Gap of a frustration-free condensate with 4 modes

N bosons with annihilators a, b, c, d have the Hamiltonian H/N, where H = B₁†B₁ + 3B₂†B₂ + 2B₃†B₃ + 2B₄†B₄ + 2B₅†B₅ + B₆†B₆ + 3B₇†B₇ and
B₁ = ac − ad
B₂ = ac − b²
B₃ = ad − b²
B₄ = bc − bd
B₅ = c² − cd
B₆ = c² − d²
B₇ = cd − d²
Bound the least nonzero level Δ as N → ∞.

All bounds are rounded outwards (lower ones down, upper ones up). The percentage width comes from the printed bounds.

H is a sum of positive terms hᵢⱼ, one for each pair of particles. On monomials in the creation operators it acts by differentiation, and is an integer matrix. It conserves n(b) + 2n(c) + 2n(d). Two particles: H = [[4,−1,−6], [−1,3,−4], [−3,−2,10]] on ac,ad,b²; H = [[2,−2], [−2,2]] on bc,bd; H = [[6,−2,−2], [−4,5,−6], [−2,−3,8]] on c²,cd,d²; and H = 0 on any other pair. So a pair term has norm at most 12.654.

Upper bounds. A condensate φ on which every B vanishes has zero energy. Move one boson to an eigenvector of the weighted sum of ∇B∇Bᵀ/|φ|². That state is an eigenstate of H/N up to an error of order 1/√N, so each nonzero eigenvalue x is at least Δ. A search for condensates with low x gave these examples. By amplitudes a:b:c:d,
1:0:0:0 has [[0,0,0,0], [0,0,0,0], [0,0,4,−1], [0,0,−1,3]], x²(x² − 7x + 11) = 0, so Δ ≤ (7 − √5)/2 ≤ 2.38197.
0:0:1:1 has [[5,0,0,0], [0,0,0,0], [0,0,9,−9], [0,0,−9,9]]/2, x²(2x − 5)(x − 9) = 0, so Δ ≤ 5/2.
1:6:36:36 has [[6480,−2160,108,72], [−2160,720,−36,−24], [108,−36,11740,−11737], [72,−24,−11737,11739]]/2629, so Δ ≤ 2.740.
1:1:1:1 has [[5,−10,3,2], [−10,20,−6,−4], [3,−6,15,−12], [2,−4,−12,14]]/4, x²(8x² − 108x + 363) = 0, so Δ ≤ (27 − √3)/4 ≤ 6.317.
1:2:4:4 has [[80,−80,12,8], [−80,80,−12,−8], [12,−12,156,−153], [8,−8,−153,155]]/37, x²(1369x² − 17427x + 50115) = 0, so Δ ≤ 4.389.

Lower bounds. H² sums products of pair terms that coincide (≥ 0), share one particle (T) or are disjoint (R ≥ 0). If T + tR ≥ κH for n particles and some fixed t, averaging over the n-subsets of N particles gives T + tR(n − 3)/(N − 3) ≥ κH(N − 2)/(n − 2). For large N the left side is at most H², so Δ ≥ κ/(n − 2). For n = 3, κ is the least generalized eigenvalue away from the zero mode. On the classes of connected states on which H acts:
a²c,a²d,ab²: H = [[8,−2,−6], [−2,6,−4], [−6,−4,10]], T = [[34,−14,−20], [−14,20,−6], [−20,−6,26]], κ² − 7κ + 11 = 0, κ = (7 − √5)/2
abc,abd,b³: H = [[6,−3,−18], [−3,5,−12], [−3,−2,30]], T = [[56,6,−372], [6,32,−228], [−62,−38,600]], 21κ² − 508κ + 1756 = 0, κ = 4.178
ac²,acd,ad²,b²c,b²d: H = [[14,−3,−2,−6,0], [−6,12,−8,−4,−6], [−2,−4,14,0,−4], [−6,−2,0,14,−4], [0,−3,−4,−4,14]], T = [[136,−47,−16,−76,50], [−94,116,−112,2,−28], [−16,−56,126,44,−42], [−76,1,44,114,−84], [50,−14,−42,−84,104]], 1535κ⁴ − 48444κ³ + 516596κ² − 2102187κ + 2664685 = 0, κ = 2.339
bc²,bcd,bd²: H = [[10,−4,−2], [−8,9,−10], [−2,−5,12]], T = [[72,−42,12], [−84,96,−108], [12,−54,96]], 29κ² − 468κ + 1692 = 0, κ = 5.468
c³,c²d,cd²,d³: H = [[18,−4,−2,0], [−12,16,−10,−6], [−6,−10,18,−18], [0,−2,−6,24]], T = [[240,−84,−16,60], [−252,266,−178,−12], [−48,−178,356,−486], [60,−4,−162,438]], 7κ³ − 332κ² + 4945κ − 22528 = 0, κ = 8.735
So Δ ≥ 2.33.
For n = 4, t = 1, κ is the least generalized eigenvalue away from the zero mode. On the worst classes of connected states on which H acts:
a³c,a³d,a²b²: H = [[12,−3,−6], [−3,9,−4], [−9,−6,10]], T + R = [[102,−42,−40], [−42,60,−12], [−60,−18,52]], κ² − 14κ + 44 = 0, κ = 7 − √5
a²bc,a²bd,ab³: H = [[10,−4,−18], [−4,8,−12], [−6,−4,30]], T + R = [[146,−2,−432], [−2,84,−246], [−144,−82,678]], 16κ² − 498κ + 3065 = 0, κ = 8.447
a²c²,a²cd,a²d²,ab²c,ab²d,b⁴: H = [[22,−4,−2,−6,0,0], [−8,19,−10,−4,−6,0], [−2,−5,20,0,−4,0], [−12,−4,0,18,−5,−36], [0,−6,−8,−5,17,−24], [0,0,0,−3,−2,60]], T + R = [[404,−124,−28,−144,62,216], [−248,338,−276,−24,−76,288], [−28,−138,328,52,−72,96], [−288,−24,104,368,−68,−2208], [124,−76,−144,−68,270,−1392], [36,24,16,−184,−116,3000]], κ = 6.590
abc²,abcd,abd²,b³c,b³d: H = [[18,−5,−2,−18,0], [−10,16,−12,−12,−18], [−2,−6,18,0,−12], [−6,−2,0,36,−6], [0,−3,−4,−6,36]], T + R = [[352,−103,4,−672,222], [−206,336,−240,−198,−480], [4,−120,310,180,−402], [−224,−33,60,1062,−372], [74,−80,−134,−372,1032]], κ = 10.25
ac³,ac²d,acd²,ad³,b²c²,b²cd,b²d²: H = [[30,−5,−2,0,−6,0,0], [−15,27,−12,−6,−4,−6,0], [−6,−12,28,−21,0,−4,−6], [0,−2,−7,33,0,0,−4], [−9,−2,0,0,24,−6,−2], [0,−6,−4,0,−12,23,−14], [0,0,−3,−6,−2,−7,26]], T + R = [[792,−222,−40,72,−224,74,24], [−666,766,−472,−60,4,−148,188], [−120,−472,862,−978,144,−44,−104], [72,−20,−326,960,16,68,−148], [−336,2,72,24,508,−224,0], [222,−148,−44,204,−448,542,−536], [36,94,−52,−222,0,−268,576]], κ = 4.853
So Δ ≥ 2.38196.

Lower bounds on Δ as n grows. Knabe's version uses only the n-particle gap ε and the pair term's norm, and the other columns are κ/(n − 2):
n | largest matrix | gap ε of H ≥ | Knabe (ε − 12.654)/(n − 2) | t = 0 | t = 1 | t = 100 | seconds
3 | 5 | 8.365 | none | 2.338 | 2.338 | 2.338 | 0.05
4 | 7 | 12.45 | none | 2.38196 | 2.38196 | 2.38196 | 0.07
5 | 9 | 16 | 1.11 | 2.38196 | 2.38196 | 2.38196 | 0.1
7 | 15 | 22 | 1.8692 | 2.38196 | 2.38196 | 2.38196 | 0.1
10 | 26 | 29.77 | 2.1395 | 2.38196 | 2.38196 | 2.38196 | 0.2
15 | 51 | 42 | 2.25 | 2.38196 | 2.38196 | 2.38196 | 0.5
25 | 126 | 66 | 2.31 | 2.38196 | 2.38196 | 2.38196 | 5

So 2.38196 ≤ Δ ≤ 2.38197, a width of under 0.001% of the upper bound. A worst state (uncertified) at n = 25, t = 100 has mean composition 95:1:1:3%, against 100:0:0:0% for the best condensate above.